The first gap of a non-separable three-dimensional optical lattice, without searching the zone

An atom in the infinite continuum has H = −(∂x² + 0.75∂y² + 1.5∂z²) + V, of period 2π in each coordinate, with

V = −0.6 C₁ − 0.4 C₂ − 0.5 C₃ − 0.2 C₄ − 0.1 C₅
C₁ = cos x
C₂ = cos y
C₃ = cos z
C₄ = cos x cos y
C₅ = cos y cos z

All quantities are dimensionless, and Eₙ(k) is the nth Bloch level. Bound Δ = min E₂(k) − max E₁(k).

Bounds are rounded outwards (lower ones down, upper ones up). Percentages and bounds on Δ come from the printed numbers.

First compare with separable potentials. For factors in [−1, 1], a product falls short of 1 by at most the sum of their shortfalls, and is at most the mean of their squares. Both bounds are exact at the origin:

−1 + cos x + cos y ≤ C₄ ≤ 1/2 + (1/4) cos 2x + (1/4) cos 2y
−1 + cos y + cos z ≤ C₅ ≤ 1/2 + (1/4) cos 2y + (1/4) cos 2z
V ≥ V₋ = −0.15 − 0.6 cos x − 0.05 cos 2x − 0.4 cos y − 0.075 cos 2y − 0.5 cos z − 0.025 cos 2z
V ≤ V₊ = 0.3 − 0.8 cos x − 0.7 cos y − 0.6 cos z

Their bands are sums of one-dimensional bands, whose edges are periodic or antiperiodic levels. Leaving out the constants:

axis | V₋: band 1 starts above | V₋: band 2 starts above | V₊: band 1 ends below
x | −0.164 | 0.505 | −0.215
y | −0.104 | 0.366 | −0.227
z | −0.081 | 0.604 | 0.048

So E₁ ≤ 0.3 − 0.215 − 0.227 + 0.048 = −0.094 and, exciting along y, E₂ ≥ −0.15 − 0.164 + 0.366 − 0.081 = −0.029. That proves Δ ≥ 0.065.

Next put walls at x, y, z = ±π. Every Bloch state is allowed by free (Neumann) walls, and every state within hard (Dirichlet) walls obeys any Bloch condition. So at all k, E₂ is at least the second free level N₂, and E₁ at most the first hard level D₁. The box's states separate by parity. Term by term, V ≥ v = −(0.6×1 + 0.4×1 + 0.5×1 + 0.2×1 + 0.1×1) = −1.8.

The factor cosⁿ(x/2) vanishes on the walls, and has ⟨−∂x²⟩ = n²/(8n − 4) and ⟨cos hx⟩ = n!²/[(n − h)!(n + h)!]. The product with n = 2, 2 and 1 has kinetic energy 1/3 + 1/4 + 3/8, and ⟨C₁⟩ = 2/3, ⟨C₂⟩ = 2/3, ⟨C₃⟩ = 1/2, ⟨C₄⟩ = 4/9 and ⟨C₅⟩ = 1/3. So D₁ ≤ −0.080.

N₂ is the least of the second all-even free level and the other parities' lowest ones.

In large bases of sines and cosines, Ritz's method and a Schur complement, with V ≥ −1.8 on the omitted functions, give:

walls | first function | its energy | lowest level | second level
free | 1 | 0 | [−0.399, −0.398] | [0.620, 0.621]
free | sin(z/2) | 0.625 | [0.319, 0.320] | –
free | sin(y/2) | 0.3875 | [0.15473, 0.15474] | –
free | sin(x/2) | 0.55 | [0.332, 0.333] | –
free | sin(y/2) sin(z/2) | 0.9875 | [0.815, 0.816] | –
free | sin(x/2) sin(z/2) | 1.175 | [1.042, 1.043] | –
free | sin(x/2) sin(y/2) | 0.8875 | [0.761, 0.762] | –
free | sin(x/2) sin(y/2) sin(z/2) | 1.4875 | [1.417, 1.418] | –
hard | cos(x/2) cos(y/2) cos(z/2) | −0.0125 | [−0.13426, −0.13425] | –

So N₂ ≥ 0.15473, from the sin(y/2) level, D₁ ≤ −0.13425, and Δ ≥ 0.28898. Conversely, E₂ ≤ 0.15474 at k = (0, 1/2, 0) and E₁ ≥ −0.13426 at (1/2, 1/2, 1/2), so Δ ≤ 0.28900. Reflected in the walls, a box's states are Bloch states, and here the walls lose nothing within the precision. Smaller bases, with at least one function for each level, fall short of that upper bound on Δ as follows.

kinetic energy up to | free functions | N₂ ≥ | D₁ ≤ | Δ ≥ | relative shortfall | time
1 | 11 | −0.76 | −0.01 | −0.75 | 360% | 40 ms
2.5 | 31 | 0.08 | −0.05 | 0.13 | 55% | 93 ms
5 | 70 | 0.1542 | −0.1310 | 0.2852 | 1.3% | 35 ms
10 | 176 | 0.15473 | −0.13424 | 0.28897 | 0.010% | 44 ms

Moving one pair of walls to 0 and 2π gives N₂ ≥ −0.343 and D₁ ≤ 0.569 for x; N₂ ≥ −0.358 and D₁ ≤ 0.427 for y; N₂ ≥ −0.227 and D₁ ≤ 0.425 for z. Each of these fails to separate the bands.